Young-diagram inequalities for an SU(3) strip with four sites, two triangles and one pendant site per cell

For each n ∈ ℤ, the sites aₙ, bₙ, cₙ and dₙ have three states (colours), P swaps two sites, and

H = Σₙ [P(aₙ, bₙ) + P(bₙ, aₙ₊₁) + P(aₙ, cₙ) + P(cₙ, aₙ₊₁) + P(bₙ, cₙ) + P(cₙ, dₙ)].

Bound the ground-state energy per cell, e, in exact rationals.

Bounds and percentage ranges are rounded outwards (lower ends down, upper ends up), but values after ≈ are rounded to the nearest. The gap and percentages come from the printed bounds.

Averaged over n, let x = ⟨P(aₙ, bₙ) + P(bₙ, aₙ₊₁)⟩/2, y = ⟨P(aₙ, cₙ) + P(cₙ, aₙ₊₁)⟩/2, z = ⟨P(bₙ, cₙ)⟩ and u = ⟨P(cₙ, dₙ)⟩, so that e = 2x + 2y + z + u. A block here is two groups of sites, with one coupling inside each and one between them. The sum P(A) of all swaps in a group equals Σ(column − row) over the boxes of its Young diagram, which has at most three rows and is written by row lengths. The swaps across are P(A; B) = P(A ∪ B) − P(A) − P(B), and α⊗β → γ gives the diagrams of A, B and A ∪ B. A block's lowest level, averaged over its images under the lattice's symmetries, is a linear inequality on the means, and a linear program combines these.

Single bonds give x ≥ −1, y ≥ −1, z ≥ −1 and u ≥ −1, so e ≥ −2 − 2 − 1 − 1 = −6. Such blocks of three gain nothing in x, y, z and u alone.

Blocks of four sites:
- P(a₁, a₂; b₁, c₁) is least for [11]⊗[2] → [211], at −2 + 1 − 1 = −2, tied with [2]⊗[11] → [211] and [2]⊗[2] → [22], so x + y ≥ −1 (the last optimum had −2).
- P(a₁, c₁, a₂; b₁) is least for [21]⊗[1] → [211], at −2 − 0 = −2, so 2x + z ≥ −2 (was −3).
- P(a₁, b₁, d₁; c₁) is least for [21]⊗[1] → [211], at −2 − 0 = −2, so y + z + u ≥ −2 (was −3).
Then e = (4/3)(x + y) + (1/3)(2x + z) + (2/3)(y + z + u) + (1/3)u ≥ −4/3 − 2/3 − 4/3 − 1/3 = −11/3 ≈ −3.6667. An optimal point is x = −2/3, y = −1/3, z = −2/3, u = −1.

Blocks of five sites:
- P(a₁, b₁, d₁, a₂; c₁) is least for [22]⊗[1] → [221], at −2 − 0 = −2, tied with [31]⊗[1] → [311], so 2y + z + u ≥ −2 (was −7/3).
Then e = (x + y) + (1/2)(2x + z) + (1/2)(2y + z + u) + (1/2)u ≥ −1 − 1 − 1 − 1/2 = −7/2 = −3.5. An optimal point is x = −3/4, y = −1/4, z = −1/2, u = −1. Such blocks of six gain nothing in x, y, z and u alone.

Bring in the uncoupled p = ⟨P(bₙ, dₙ)⟩, which must cancel in the end:
- 2P(a₁, d₁, a₂; b₁, c₁) + P(b₁, c₁) is least for [21]⊗[2] → [221], at 2(−2 − 0 − 1) + 1 = −5, tied with [3]⊗[11] → [311], so 4x + 4y + z + 2u + 2p ≥ −5.
- 2P(b₁, d₁; c₁) − P(b₁, d₁) is least for [11]⊗[1] → [111], at 2(−3 + 1) − (−1) = −3, tied with [2]⊗[1] → [21], so 2z + 2u − p ≥ −3.
Then e = (8/7)(x + y) + (1/7)(4x + 4y + z + 2u + 2p) + (1/7)(2x + z) + (1/7)(2y + z + u) + (2/7)(2z + 2u − p) ≥ −8/7 − 5/7 − 2/7 − 2/7 − 6/7 = −23/7 ≈ −3.2857. An optimal point is x = −9/14, y = −5/14, z = −5/7, u = −4/7, p = 3/7.

Bring in the uncoupled q = ⟨P(aₙ, dₙ) + P(dₙ, aₙ₊₁)⟩/2 and r = ⟨P(aₙ, aₙ₊₁)⟩, which must cancel in the end:
- 3P(a₁, d₁, a₂; b₁, c₁) + P(a₁, d₁, a₂) + 3P(b₁, c₁) is least for [21]⊗[11] → [221], at 3(−2 − 0 + 1) + 0 + 3×(−1) = −6, tied with [21]⊗[2] → [221] and [3]⊗[11] → [311], so 6x + 6y + 3z + 3u + 3p + 2q + r ≥ −6.
- P(a₁, b₁, c₁, a₂) is least in [211], at −1 − 2 + 1 = −2, so 2x + 2y + z + r ≥ −2.
- 2P(a₁, a₂; b₁) − P(a₁, a₂) is least for [11]⊗[1] → [111], at 2(−3 + 1) − (−1) = −3, tied with [2]⊗[1] → [21], so 4x − r ≥ −3.
- 3P(a₁, d₁, a₂; c₁) − P(a₁, d₁, a₂) is least for [21]⊗[1] → [211], at 3(−2 − 0) − 0 = −6, tied with [3]⊗[1] → [31], so 6y + 3u − 2q − r ≥ −6.
Then e = (2/5)(x + y) + (1/15)(6x + 6y + 3z + 3u + 3p + 2q + r) + (1/5)(2x + 2y + z + r) + (1/5)(4x − r) + (1/5)(2y + z + u) + (1/15)(6y + 3u − 2q − r) + (1/5)(2z + 2u − p) ≥ −2/5 − 2/5 − 2/5 − 3/5 − 2/5 − 2/5 − 3/5 = −16/5 = −3.2. An optimal point is x = −3/5, y = −2/5, z = −3/5, u = −3/5, p = 3/5, q = 3/5, r = 3/5.

All two-group blocks of up to six among seven consecutive sites (ordered a₁, b₁, c₁, d₁, a₂, …), with 17 unknowns, stay at −16/5. The uncoupled p, q and r were picked with hindsight, by trying subsets of the means in this program's certificate.

From above, take products of antisymmetrized blocks. A swap is −1 inside one, and between blocks its mean is the chance of equal colours. Periods of 1, 2 and 3 cells were searched.
- Single sites, repeated every cell: give colour 1 to a₁, d₁, colour 2 to b₁ and colour 3 to c₁. Then x = 0, y = 0, z = 0 and u = 0, so e ≤ 0.
- Pairs, repeated every cell: antisymmetrize b₁c₁ in colours {1, 2}; give colour 3 to a₁, d₁. Then x = 0, y = 0, z = −1 and u = 0, so e ≤ −1.
- Up to three sites, repeated every cell: antisymmetrize a₁b₁c₁ in a singlet; give colour 1 to d₁. Then x = (−1 + 1/3)/2 = −1/3, y = (−1 + 1/3)/2 = −1/3, z = −1 and u = 1/3, so e ≤ −2.

Numerically, weighted clusters of 9 sites certify e ≥ −2.803 (0.7 s for the best cluster tried), and a matrix-product state of bond dimension 32 certifies e ≤ −2.664 (2 s). The gap between the rational bounds −16/5 and −2 is 1.20, about 26% of the best upper bound's depth below the infinite-temperature energy of 2. By the numerical bounds, the rational lower bound's own error is 33 to 45% of that gap.

The matrix-product state has x = −0.409, y = −0.292, z = −0.885, u = −0.378, p = 0.249, q = 0.690 and r = 0.773 (uncertified). Its excess over −16/5, which includes its own error, is the sum of each inequality's slack times its multiplier:

inequality | slack | multiplier | product
x + y ≥ −1 | 0.299 | 2/5 | 0.120
6x + 6y + 3z + 3u + 3p + 2q + r ≥ −6 | 0.905 | 1/15 | 0.060
2x + 2y + z + r ≥ −2 | 0.486 | 1/5 | 0.097
4x − r ≥ −3 | 0.591 | 1/5 | 0.118
2y + z + u ≥ −2 | 0.153 | 1/5 | 0.031
6y + 3u − 2q − r ≥ −6 | 0.961 | 1/15 | 0.064
2z + 2u − p ≥ −3 | 0.225 | 1/5 | 0.045

These products, from the rounded means, add up to 0.535.

With coupling J on the u bonds, e = 2x + 2y + z + Ju. Leaving out the uncoupled pairs, the inequalities above give:

J | optimal x, y, z, u | e ≥
0 to 1/2 | −1/2, −1/2, −1, 0 | −3
1/2 to 4 | −3/4, −1/4, −1/2, −1 | −5/2 − J